Anticommutation bounds for the Kitaev model in a field on a 2×5 grid

With Pauli matrices X, Y, Z on 10 sites, H is the sum of
2XᵢXⱼ on i–j = 2–3, 4–9, 7–8
YᵢYⱼ on i–j = 1–2, 3–8, 4–5, 6–7, 9–10
3ZᵢZⱼ on i–j = 1–6, 2–7, 3–4, 5–10, 8–9
−2Zᵢ on every site
Bound its lowest eigenvalue E₀.

Bounds, including those on the stars' eigenvalues, are rounded outwards (lower ones down, upper ones up). Percentages come from the printed bounds.

The 23 terms alone give E₀ ≥ −13×2 − 5×1 − 5×3 = −46. If strings P anticommute in pairs, (Σ cP)² = Σ c². Split H into such groups, and add up their minima:
  2X₂X₃ + Y₁Y₂ + 3Z₂Z₇ ≥ −√14
  2X₄X₉ + Y₄Y₅ + 3Z₃Z₄ ≥ −√14
  2X₇X₈ + Y₃Y₈ + 3Z₈Z₉ ≥ −√14
  Y₆Y₇ + 3Z₁Z₆ ≥ −√10
  Y₉Y₁₀ + 3Z₅Z₁₀ ≥ −√10
  the 10 terms left, one by one, ≥ −20
So E₀ ≥ −3×√14 − 2×√10 − 10×2 ≥ −37.550.

Halving some terms between two groups does better:
  X₂X₃ + 0.5Y₁Y₂ + 3Z₂Z₇ ≥ −√10.25
  X₂X₃ + 0.5Y₁Y₂ − 2Z₂ ≥ −√5.25
  X₄X₉ + 0.5Y₄Y₅ + 3Z₃Z₄ ≥ −√10.25
  X₄X₉ + 0.5Y₉Y₁₀ − 2Z₉ ≥ −√5.25
  X₇X₈ + 0.5Y₃Y₈ + 3Z₈Z₉ ≥ −√10.25
  X₇X₈ + 0.5Y₆Y₇ − 2Z₇ ≥ −√5.25
  0.5Y₃Y₈ − 2Z₃ ≥ −√4.25
  0.5Y₄Y₅ + 3Z₅Z₁₀ ≥ −√9.25
  0.5Y₆Y₇ + 3Z₁Z₆ ≥ −√9.25
  0.5Y₉Y₁₀ − 2Z₁₀ ≥ −√4.25
  the 5 terms left, one by one, ≥ −10
So E₀ ≥ −3×√10.25 − 3×√5.25 − 2×√4.25 − 2×√9.25 − 5×2 ≥ −36.685.

Or split H into stars, each with the field on a site and half of each of its bonds. Their lowest eigenvalues are at least −3.536 for {1,5,6,10} and −3.675 for {2,3,4,7,8,9}, so E₀ ≥ −36.194.

From above, take a stabilizer state with Z₃ = Z₆ = Z₇ = Z₉ = Z₁₀ = +1 and Z₁Z₆ = Z₂Z₇ = Z₃Z₄ = Z₅Z₁₀ = Z₈Z₉ = −1. Then Z₁ = Z₁Z₆·Z₆ = −1 (frustrated), Z₂ = Z₂Z₇·Z₇ = −1 (frustrated), Z₄ = Z₃Z₄·Z₃ = −1 (frustrated), Z₅ = Z₅Z₁₀·Z₁₀ = −1 (frustrated) and Z₈ = Z₈Z₉·Z₉ = −1 (frustrated). The other 8 terms average 0, as each anticommutes with one of these (X₂X₃ with Z₃, X₄X₉ with Z₉, X₇X₈ with Z₇, Y₁Y₂ with Z₁Z₆, Y₃Y₈ with Z₃, Y₄Y₅ with Z₃Z₄, Y₆Y₇ with Z₆, Y₉Y₁₀ with Z₉). So E₀ ≤ −5×3 − 5×2 + 5×2 = −15.

Diagonalization certifies −18.06578 ≤ E₀ ≤ −18.06577. Relative to that upper bound, the groups are 103% off, the stars 100% and the stabilizer state 17%. A moment bound minimizes ⟨H⟩ requiring only ⟨O†O⟩ ≥ 0, for O in the span of 1 and:
  the 30 single Paulis (56 moments after symmetry): E₀ ≥ −27.804, 54% off
  the 23 terms, knowing only which anticommute (Lovász): E₀ ≥ −36.188, 100% off
  the terms, with their true products (122 moments): E₀ ≥ −19.329, 7.0% off
  + all strings on a site or bond (604 moments, 0.3 s): E₀ ≥ −18.381, 1.7% off
  + products of touching terms (815 moments, 0.5 s): E₀ ≥ −18.181, 0.64% off
  + products of any two terms (3123 moments, 23 s): E₀ ≥ −18.06639, 0.0034% off

Uncertified means of each type of term:
term | Lovász | last relaxation | a ground state
XX | −0.272 | −0.580 | −0.580
YY | −0.138 | −0.357 | −0.356
ZZ | −0.967 | −0.696 | −0.696
Z | 0.967 | 0.119 | 0.118